Bounds on C₃¹⁶⁺ (equilateral triangle, R = 1 bohr) carried over from other molecules

Two electrons move in the continuum around fixed nuclei: C(1), C(2) and C(3) form an equilateral triangle of side R, where R = 1. In atomic units Ĥ = h₁ + h₂ + 1/r₁₂, with h = −∇²/2 − 6/r_C(1) − 6/r_C(2) − 6/r_C(3). Energies omit the nuclear repulsion, 3·36/1 = 108. The point group is D3h, with C(1) at (0.58, 0, 0), C(2) at (−0.29, 0.50, 0) and C(3) at (−0.29, −0.50, 0). How well do certified results for other charges and sizes bound the energy E of its lowest singlet and triplet, with no new integral?

Bounds are rounded outwards (lower ones down, upper ones up), with L/κ and its weighted sum rounded down and the cost of missing charge up. Percentages come from the printed numbers.

Let another molecule have the certified lower bound L, and fit on some of these centres when enlarged κ times. Scaling gives κT − ΣZ/r + 1/r₁₂ ≥ L/κ with its charges Z, where T is the kinetic energy. Averaging over equivalent placings shares those charges out. From a library of solved molecules of comparable charge and size, a linear program picks some, with weights w that use no more repulsion than Ĥ has (Σw ≤ 1), and leave a share t = 1 − Σwκ ≥ 0 of T. If charges totalling z are missing once w is rounded down, they and tT are bounded like a hydrogenic atom, which costs z²/t for singlets and 5z²/(8t) for triplets. Then E is at least Σ wL/κ less that cost. Each row names a molecule, its charges and the centres that it is put on, and κ is the first two centres' distance here over that in the molecule (rounded up if irrational).

singlets of diatomics | L | κ | Z at C(1) | L/κ | w
Ne₂¹⁸⁺ (10, 10) on C(1), C(2) | −123.882 | 1/0.8 = 1.25 | 20/3 | −99.106 | 4/9
O₂¹⁴⁺ (8, 8) on C(1), C(2) | −76.025 | 1/1.25 = 0.8 | 16/3 | −95.032 | 4/9
F₂¹⁶⁺ (9, 9) on C(1), C(2) | −94.620 | 1/1.25 = 0.8 | 6 | −118.275 | 1/9
weighted sum |  | 1 | 6 | −99.4253 | 1

No charge is missing, so E ≥ −99.4253.

singlets of up to three centres | L | κ | Z at C(1) | L/κ | w
Ne₂¹⁸⁺ (10, 10) on C(1), C(2) | −123.882 | 1/0.8 = 1.25 | 20/3 | −99.106 | 4/15
Ne₂¹⁸⁺ (10, 10) on C(1), C(2) | −115.216 | 1/1.25 = 0.8 | 20/3 | −144.020 | 1/3
B₃¹³⁺ (5, 5, 5) on C(1), C(2), C(3) | −46.156 | 1/1 = 1 | 5 | −46.156 | 0.4
weighted sum |  | 1 | 6 | −92.8974 | 1

No charge is missing, so E ≥ −92.8974. From above, the library's best singlet trial function for this shape, that of Be₃¹⁰⁺ (4, 4, 4) on C(1), C(2), C(3), with κ = 0.8, has T ≤ 12.547, 1/r₁₂ ≤ 1.093 and Σ1/r ≥ 3.579 at C(1)/C(2)/C(3), so E ≤ 12.547/0.8² + (1.093 − 18·3.579)/0.8 ≤ −59.556.

triplets of diatomics | L | κ | Z at C(1) | L/κ | w
Ne₂¹⁸⁺ (10, 10) on C(1), C(2) | −123.845 | 1/0.8 = 1.25 | 20/3 | −99.076 | 4/9
O₂¹⁴⁺ (8, 8) on C(1), C(2) | −76.024 | 1/1.25 = 0.8 | 16/3 | −95.030 | 4/9
F₂¹⁶⁺ (9, 9) on C(1), C(2) | −94.619 | 1/1.25 = 0.8 | 6 | −118.274 | 1/9
weighted sum |  | 1 | 6 | −99.4109 | 1

No charge is missing, so E ≥ −99.4109.

triplets of up to three centres | L | κ | Z at C(1) | L/κ | w
Ne₂¹⁸⁺ (10, 10) on C(1), C(2) | −115.216 | 1/1.25 = 0.8 | 20/3 | −144.020 | 0.39
B₃¹³⁺ (5, 5, 5) on C(1), C(2), C(3) | −44.750 | 1/1 = 1 | 5 | −44.750 | 0.609
weighted sum |  | 0.921 | 5.645 | −83.4206 | 0.999

With z = 3·0.355 and t = 0.079, E ≥ −83.4206 − 8.9733 = −92.3939. From above, the library's best triplet trial function for this shape, that of B₃¹³⁺ (5, 5, 5) on C(1), C(2), C(3), with κ = 1, has T ≤ 24.158, 1/r₁₂ ≤ 1.075 and Σ1/r ≥ 4.665 at C(1)/C(2)/C(3), so E ≤ 24.158 + (1.075 − 18·4.665) ≤ −58.737.

Solving this system directly shows the losses. In brackets is each bound's distance from the direct upper bound, relative to the ionization energy (the ion's ground energy, from a separate trial function, less this level's upper bound: −31.015 + 60.497 = 29.482 for ¹A₁′, −31.015 + 59.659 = 28.644 for ³E′):

spin | direct enclosure | direct, without electron repulsion | carried lower bounds | carried upper bound
singlet | [−60.497429, −60.497074] | −62.044 (5.2%) | −99.4253 (132%), −92.8974 (110%) | −59.556 (3.2%)
triplet | [−59.6595103, −59.6594579] | −60.745 (3.8%) | −99.4109 (139%), −92.3939 (114%) | −58.737 (3.2%)